Ground-state bootstrap of an anharmonic well in a magnetic field

A spinless particle of unit mass and charge moves in ℝ², with ħ = 1, in a uniform field B = 2 across the plane. H = ½(p − A)² + V, with A = ½B(−y, x) and
  V = 0.25x⁴ + y² + y⁴ + x²y − 0.5y.
Bound the ground energy E₀ on both sides.

Bounds, including those on V and trial energies, are rounded outwards (lower ones down, upper ones up). Widths, growth factors and percentages come from the printed numbers.

Expanded,
  H = 0.5p_x² + 0.5p_y² − xp_y + yp_x + 0.25x⁴ + y⁴ + x²y + 0.5x² + 1.5y² − 0.5y.
Means are averaged over the symmetry x → −x with complex conjugation. The equations of motion are
  i[H, x] = p_x + y
  i[H, y] = p_y − x
  i[H, p_x] = p_y − x³ − 2xy − x
  i[H, p_y] = −p_x − 4y³ − x² − 3y + 0.5
and stationarity gives
  O = x: ⟨p_x⟩ + ⟨y⟩ = 0
  O = p_y: −⟨p_x⟩ − 4⟨y³⟩ − ⟨x²⟩ − 3⟨y⟩ + 0.5 = 0
  O = xy: ⟨xp_y⟩ + ⟨yp_x⟩ − ⟨x²⟩ + ⟨y²⟩ = 0
  O = xp_x: ⟨p_x²⟩ + ⟨xp_y⟩ + ⟨yp_x⟩ − ⟨x⁴⟩ − 2⟨x²y⟩ − ⟨x²⟩ = 0
  O = yp_y: ⟨p_y²⟩ − ⟨xp_y⟩ − ⟨yp_x⟩ − 4⟨y⁴⟩ − ⟨x²y⟩ − 3⟨y²⟩ + 0.5⟨y⟩ = 0
No operator lowers the ground energy, so ⟨O†[H, O]⟩ ≥ 0:
  O = x − iy: −⟨xp_y⟩ + ⟨yp_x⟩ + ⟨x²⟩ + ⟨y²⟩ + 1 ≥ 0
  O = p_x + ip_y: −⟨p_x²⟩ − ⟨p_y²⟩ + ⟨x³p_y⟩ − 4⟨y³p_x⟩ − ⟨x²p_x⟩ + 2⟨xyp_y⟩ + ⟨xp_y⟩ − 3⟨yp_x⟩ + 0.5⟨p_x⟩ + 1.5⟨x²⟩ + 6⟨y²⟩ + ⟨y⟩ + 2 ≥ 0
  O = p_x − ip_y: ⟨p_x²⟩ + ⟨p_y²⟩ − ⟨x³p_y⟩ + 4⟨y³p_x⟩ + ⟨x²p_x⟩ − 2⟨xyp_y⟩ − ⟨xp_y⟩ + 3⟨yp_x⟩ − 0.5⟨p_x⟩ + 1.5⟨x²⟩ + 6⟨y²⟩ + ⟨y⟩ + 2 ≥ 0
  O = p_x − ix: −⟨p_x²⟩ + ⟨xp_y⟩ − ⟨yp_x⟩ − ⟨x⁴⟩ − 2⟨x²y⟩ + 0.5⟨x²⟩ + ⟨y⟩ + 1 ≥ 0
  O = p_y − iy: −⟨p_y²⟩ + ⟨xp_y⟩ − ⟨yp_x⟩ − 4⟨y⁴⟩ − ⟨x²y⟩ + 3⟨y²⟩ + 0.5⟨y⟩ + 2 ≥ 0
Products of x and p are Weyl-ordered.

The lowest Landau level and V ≥ −0.06, which a sum of squares proves, give E₀ ≥ 0.94. With mixed moments, H equals 1.44 + v†Gv, where the positive pivots of G's Gaussian elimination show that it is a sum of squares:
  v = (ip_y, p_x, y², x², y, ix, 1), G = [0.5, 0.318, −0.007, 0.226, 0.975, −0.5, −0.114; 0.318, 0.5, 0, 0, 0.5, −0.596, 0; −0.007, 0, 1, 0, 0, 0.003, −0.228; 0.226, 0, 0, 0.25, 0.5, −0.092, −0.13; 0.975, 0.5, 0, 0.5, 1.956, −0.863, −0.257; −0.5, −0.596, 0.003, −0.092, −0.863, 0.76, 0.047; −0.114, 0, −0.228, −0.13, −0.257, 0.047, 0.131], pivots ≈ 0.50, 0.30, 1.0, 0.078, 0.0060, 4.4×10⁻⁴, 0.010
So E₀ ≥ 1.44.

By themselves, squares O†O with O above weight 2 add nothing, since their leading terms can't cancel. They count in the rows that impose both ⟨O†O⟩ ≥ 0 and ⟨O†[H, O]⟩ ≥ 0. The weights are 1 for x and y and 2 for each momentum. The table has the least and greatest ⟨H⟩ that the constraints allow, for all O up to a weight, from exactly checked semidefinite duals. The width between them is relative to E₀ − min V ≈ 1.68.

constraints | free moments | lower | upper | width | seconds
squares only | 16 | 1.45 | none | — | 0.02
both, weight 2 | 13 | 1.45 | 2.08 | 0.38 | 0.05
both, weight 3 | 27 | 1.6165 | 1.637 | 0.012 | 0.1
both, weight 4 | 43 | 1.6182256 | 1.61842 | 1.2×10⁻⁴ | 0.5
both, weight 5 | 70 | 1.61823496 | 1.61823542 | 2.7×10⁻⁷ | 3

A trial state with 46 oscillator states a mode gives E₀ ≤ 1.61823499. With constraints left out at weight 3, each bound's distance from the opposite end of the best interval, [1.61823496, 1.61823499], grows by the factor in brackets:

restriction | lower | upper
momenta appear in no product | 1.606 (×7.1) | 1.98 (×19)
no O above weight 2 mixes variables | 1.6150 (×1.9) | 1.652 (×1.8)
⟨O†[H, O]⟩ ≥ 0 only to weight 2, stationarity kept | 1.45 (×97) | 2.08 (×25)
⟨O†O⟩ only to weight 2 | 1.45 (×97) | 2.02 (×21)

With ⟨H⟩ at most the trial state's energy, the constraints bound other means, beside uncertified values.

mean of | certified at weight 3 | an optimum with squares only
L = xp_y − yp_x | [0.084, 0.101] | 0.13
x² + y² | [0.627, 0.642] | 0.76
y | [0.0144, 0.0197] | −0.0074
x² − y² | [0.209, 0.224] | 0.31
(x² + y²)² | [0.797, 0.838] | 0.58

The trial states (x + iy)ᵐ exp(−(x² + y²)/4v) have energies
  m = 0: 0.25/v + 2v + 3.75v² ≤ 1.735 at v = 0.25
  m = 1: 0.5/v − 1 + 4v + 11.25v² ≤ 2.690 at v = 0.23
At B = 0, weight 3 and a trial state put the ground energy in [1.3246, 1.3281], so the diamagnetic shift is in [0.29013, 0.29364]. Keeping the zero-field state adds B²⟨x² + y²⟩/8 ≈ 0.3592, which is 22% above the shift's upper bound. In other fields, at weight 3:

B | E₀ | ⟨xp_y − yp_x⟩
1 | [1.402, 1.429] | [0.040, 0.068]
3 | [1.932, 1.946] | [0.112, 0.159]
4 | [2.3153, 2.3240] | [0.139, 0.188]